The form factor and kinetic energy of a muon around an exponentially smeared nucleus, for l = 0

One particle moves in the 3D continuum with H = −½∇² + V, where V = −1/r + (1/r + 3/2) exp(−3r). Its lowest state with angular momentum l = 0 is ψ, with energy E₀. Enclose the form factor F = ⟨sin(qr)/(qr)⟩ at q = 1/2 and the kinetic energy ⟨T⟩, using trial functions that are exp(−κr) times a polynomial of n terms. Bounds are rounded outwards. Widths are taken from the printed bounds; other table entries, intermediate steps and diagnostics use unrounded values.

The bound τ is rounded up, except where it multiplies another number. The table's energies E and the margin after “within” are rounded up too.

The exponential terms are positive, so V ≥ −1/r, and the second l = 0 level is at least that Coulomb problem's, β = −1/8.

Take the radial trial function φ = g = exp(−r/2). Averages over the density g²r² are [rᵏ exp(−μr)] = (1/2)(k + 2)!/(1 + μ)^(k + 3). Hφ = hg, with h = −1/(2r) − 1/8 + (1/r + 3/2) exp(−3r). So E = [h] = −1/4 − 1/8 + 1/32 + 3/128 = −41/128 ≈ −0.32031, and [h²] = 22159/175616 ≈ 0.126179, which before rounding leaves the variance σ² ≈ 0.023579. By Temple and Eckart, φ's angle to ψ has tan θ ≤ τ = σ/(β − E) = 0.15355/0.19531 ≈ 0.7862.

Expanding ⟨ψ|A|φ⟩ about either state shows that their means differ by at most τ(Δ + Δ_ψ), where Δ and Δ_ψ are the standard deviations of A in φ and ψ. For A = sin(r/2)/(r/2), φ has ⟨A⟩ = 16/25 = 0.64 and ⟨A²⟩ = 1/2, so Δ = 0.3007. The gap limits ψ's spread: Aψ's excited part has the energy ½⟨A′²⟩, so Δ_ψ² ≤ ⟨A′²⟩/(2(β − E)) ≤ 0.4001², as |A′| ≤ 1/4. So ⟨A⟩ ≤ 0.6400 + 0.7862×(0.3007 + 0.4001) ≈ 1.191, and likewise ⟨A⟩ ≥ 0.0891. Trivially, also ⟨A⟩ ≤ 1.

Take A = T. For l = 0, the kinetic energy T obeys T/2 − 1/r ≥ −1, so T ≤ 2(H + 1). The error δ = φ − ψ cos θ has ‖δ‖² ≤ τ²/(1 + τ²) = 0.382 and, by Temple, ⟨δ|H − E₀|δ⟩ = E − E₀ ≤ σ²/(β − E) = 0.121. So ⟨δ|T|δ⟩ ≤ 2(0.121 + 0.382×0.6797) ≈ 0.77. In φ, ⟨A⟩ = 1/8 = 0.125, and since √⟨A⟩ is a norm, cos θ √⟨A⟩ in ψ is within 0.873 of 0.3536. That gives [0.00, 2.44].

Each row takes the round κ with the least τ, in a range set by a numerical estimate of ⟨r⟩, with round coefficients up to n = 2 and Ritz vectors beyond, all evaluated in exact rationals. The times leave out the search:
n | κ | ms | E | σ | τ | F in φ | in ψ | ⟨T⟩ in φ | in ψ
1 | 1/2 | 0.5 | −0.320312 | 0.154 | 0.787 | 0.6400 | [0.08, 1.00] | 0.1250 | [0.00, 2.44]
2 | 1 | 1 | −0.345188 | 0.0207 | 0.0941 | 0.7917 | [0.738, 0.845] | 0.2143 | [0.114, 0.348]
3 | no smaller τ found | – | – | – | – | – | – | – | –
4 | 1 | 4 | −0.345511 | 0.0137 | 0.0620 | 0.7920 | [0.756, 0.828] | 0.2197 | [0.149, 0.305]
6 | 3/4 | 6 | −0.345510 | 0.0116 | 0.0528 | 0.7920 | [0.762, 0.822] | 0.2198 | [0.159, 0.291]
8 | 7/5 | 10 | −0.345519 | 0.00195 | 0.00884 | 0.7921 | [0.787, 0.798] | 0.2198 | [0.208, 0.231]
12 | 8/5 | 17 | −0.345519 | 4.23×10⁻⁵ | 0.000192 | 0.79205 | [0.79194, 0.79216] | 0.21981 | [0.21956, 0.22005]

The last intervals are 0.028% and 0.22% of their middles wide. Finite differences (uncertified) give F = 0.7921 and ⟨T⟩ = 0.2198, and the rest of the spectrum from −0.104, so β keeps 91% of the gap. The worked φ's true tan θ is 0.32, against 0.79. For F, the true Δ_ψ is 0.190, against the last row's bound of 0.377.